Effective mass along ∇x from the ground state's density, in a tetragonal lattice with space group P4̄b2

In the infinite continuum, H = −∇² + (∇²√ρ)/√ρ has ground state √ρ, where

ρ = 1 + 0.2 C₁ + 0.2 C₂ − 0.25 C₃
C₁ = cos z
C₂ = cos 2x sin z − cos 2y sin z
C₃ = sin 2x sin y − sin x sin 2y

The coordinates are the phases of the reciprocal basis vectors, in which ∇² = ∂x² + ∂y² + 0.75∂z². For small k along ∇x the lowest band is φ|k|². Bound φ = m/m*, which is also a mean-field condensate's superfluid fraction at this density.

Bounds are rounded outwards (lower ones down, upper ones up). Percentages come from the printed numbers.

For periodic u, the state √ρ exp(iκ(x + u)) has energy κ²J, where J = ⟨ρ|∇(x + u)|²⟩ is a mean over the cell. The best u is exact to order κ², so φ = min J. Subdividing the cell proves 0.38 ≤ ρ ≤ 1.62, so φ ≥ 0.38. By Cauchy–Schwarz, any conserved current also gives a lower bound. A uniform one gives φ ≥ 1/⟨1/ρ⟩ ≥ 0.91, and straight streamlines (Leggett) the mean of each line's harmonic mean, φ ≥ 0.95. At fixed x, ρ averages to 1, so no u(x) improves on φ ≤ 1.

Any u has a residual r = ∇·ρ∇(x + u), and correcting it would lower J by exactly ⟨r (−∇·ρ∇)⁻¹ r⟩. Replacing ρ there by its extremes puts the minimum between J − R/0.38 and J − R/1.62, where R = ⟨r (−∇²)⁻¹ r⟩. These 24 waves are needed, with −∇²f = tf:

wave | t | mean square
f₁ = sin 2x sin z | 4.75 | 1/4
f₂ = cos 2x sin y | 5 | 1/4
f₃ = cos x sin 2y | 5 | 1/4
f₄ = sin y sin z | 1.75 | 1/4
f₅ = sin x cos y | 2 | 1/4
f₆ = sin 2x | 4 | 1/2
f₇ = cos 2x sin y sin z | 5.75 | 1/8
f₈ = cos 2x sin y cos z | 5.75 | 1/8
f₉ = cos x sin 2y sin z | 5.75 | 1/8
f₁₀ = cos x sin 2y cos z | 5.75 | 1/8
f₁₁ = sin 2x sin 2z | 7 | 1/4
f₁₂ = sin 2x cos 2y | 8 | 1/4
f₁₃ = sin 3x cos y | 10 | 1/4
f₁₄ = sin x cos 3y | 10 | 1/4
f₁₅ = sin 2x cos 2y cos 2z | 11 | 1/8
f₁₆ = cos 3x sin 2y sin z | 13.75 | 1/8
f₁₇ = cos 2x sin 3y sin z | 13.75 | 1/8
f₁₈ = sin 4x | 16 | 1/2
f₁₉ = cos 4x sin y sin z | 17.75 | 1/8
f₂₀ = cos x sin 4y sin z | 17.75 | 1/8
f₂₁ = sin 3x cos 3y | 18 | 1/4
f₂₂ = sin 4x cos 2z | 19 | 1/4
f₂₃ = sin 4x cos 2y | 20 | 1/4
f₂₄ = sin 2x cos 4y | 20 | 1/4

∇x·∇C₁ = 0, ∇x·∇C₂ = −2 f₁ and ∇x·∇C₃ = 2 f₂ − f₃. So u = 0 has r = −0.4 f₁ − 0.5 f₂ + 0.25 f₃ and R = 0.4²×(1/4)/4.75 + 0.5²×(1/4)/5 + 0.25²×(1/4)/5 ≈ 0.02405, giving 0.936 ≤ φ ≤ 0.986, which gains nothing from below. Next vary u in f₁, f₂ and f₃.

−∇·(C₁∇f₁) = (11/4) f₁₁
−∇·(C₂∇f₁) = −2 f₁₂ + (11/4) f₁₅ + 2 f₁₈ − (19/8) f₂₂
−∇·(C₃∇f₁) = (3/8) f₄ − (11/8) f₉ + (27/8) f₁₆ − (35/8) f₁₉
−∇·(C₁∇f₂) = 5 f₈
−∇·(C₂∇f₂) = (1/2) f₄ + (3/2) f₇ − (7/2) f₁₇ + (9/2) f₁₉
−∇·(C₃∇f₂) = (1/4) f₅ − (5/4) f₁₃ − (5/4) f₁₄ + 2 f₁₈ + (9/4) f₂₁ − (5/2) f₂₃
−∇·(C₁∇f₃) = 5 f₁₀
−∇·(C₂∇f₃) = (3/2) f₉ + (7/2) f₁₆ − (9/2) f₂₀
−∇·(C₃∇f₃) = (1/4) f₅ − (1/2) f₆ + (5/4) f₁₃ − (5/4) f₁₄ − (9/4) f₂₁ + (5/2) f₂₄

With coefficients c₁, c₂ and c₃, J = 1 + 0.2 c₁ + 0.25 c₂ − 0.125 c₃ + 1.1875 c₁² + 1.25 c₂² + 1.25 c₃². Near its minimum, u = −0.08 f₁ − 0.1 f₂ + 0.05 f₃ has J ≈ 0.97598 and
r = −0.02 f₁ + 0.0025 f₄ − 0.003125 f₅ − 0.00625 f₆ + 0.03 f₇ + 0.1 f₈ + 0.0125 f₉ − 0.05 f₁₀ + 0.044 f₁₁ − 0.032 f₁₂ + 0.046875 f₁₃ + 0.015625 f₁₄ + 0.044 f₁₅ − 0.1025 f₁₆ − 0.07 f₁₇ − 0.018 f₁₈ + 0.1775 f₁₉ + 0.045 f₂₀ − 0.084375 f₂₁ − 0.038 f₂₂ + 0.0625 f₂₃ + 0.03125 f₂₄.
Then R ≈ 0.00107 (its largest parts being 21% from f₁₉, 20% from f₈ and 9.2% from f₂₁), so 0.9731 ≤ φ ≤ 0.9754. The best u has the symmetry of ∇x·∇ρ, and all such waves up to a cutoff give:

symmetrized waves in u | J ≤ | φ ≥ | φ ≤ | width/(1 − φ) | time
15 with t ≤ 5 | 0.9760 | 0.9731 | 0.9753 | 8.7% | 6 ms
33 with t ≤ 9 | 0.9756 | 0.9736 | 0.9751 | 5.9% | 2 ms
76 with t ≤ 16 | 0.97527 | 0.97402 | 0.97498 | 3.8% | 6 ms
168 with t ≤ 26.75 | 0.974749 | 0.974685 | 0.974734 | 0.19% | 9 ms
374 with t ≤ 45.75 | 0.9747217 | 0.9747163 | 0.9747204 | 0.016% | 25 ms

So 1.0259352 ≤ m*/m ≤ 1.0259396. Second order in ρ − 1 gives 1 − 0.02405, which is provably too high, by about 4.9% of 1 − φ. Along ∇z, φ lies in [0.9762, 0.9763], so that direction is lighter.

Changing the modulation gives:

ρ | second order | certified φ
1 + 0.1 C₁ + 0.1 C₂ − 0.125 C₃ | 0.9940 | [0.9939, 0.9940]
1 + 0.2 C₂ − 0.25 C₃ | 0.9760 | [0.9751, 0.9752]
1 + 0.2 C₁ − 0.25 C₃ | 0.9844 | [0.9837, 0.9838]
1 + 0.2 C₁ + 0.2 C₂ | 0.9916 | [0.9913, 0.9914]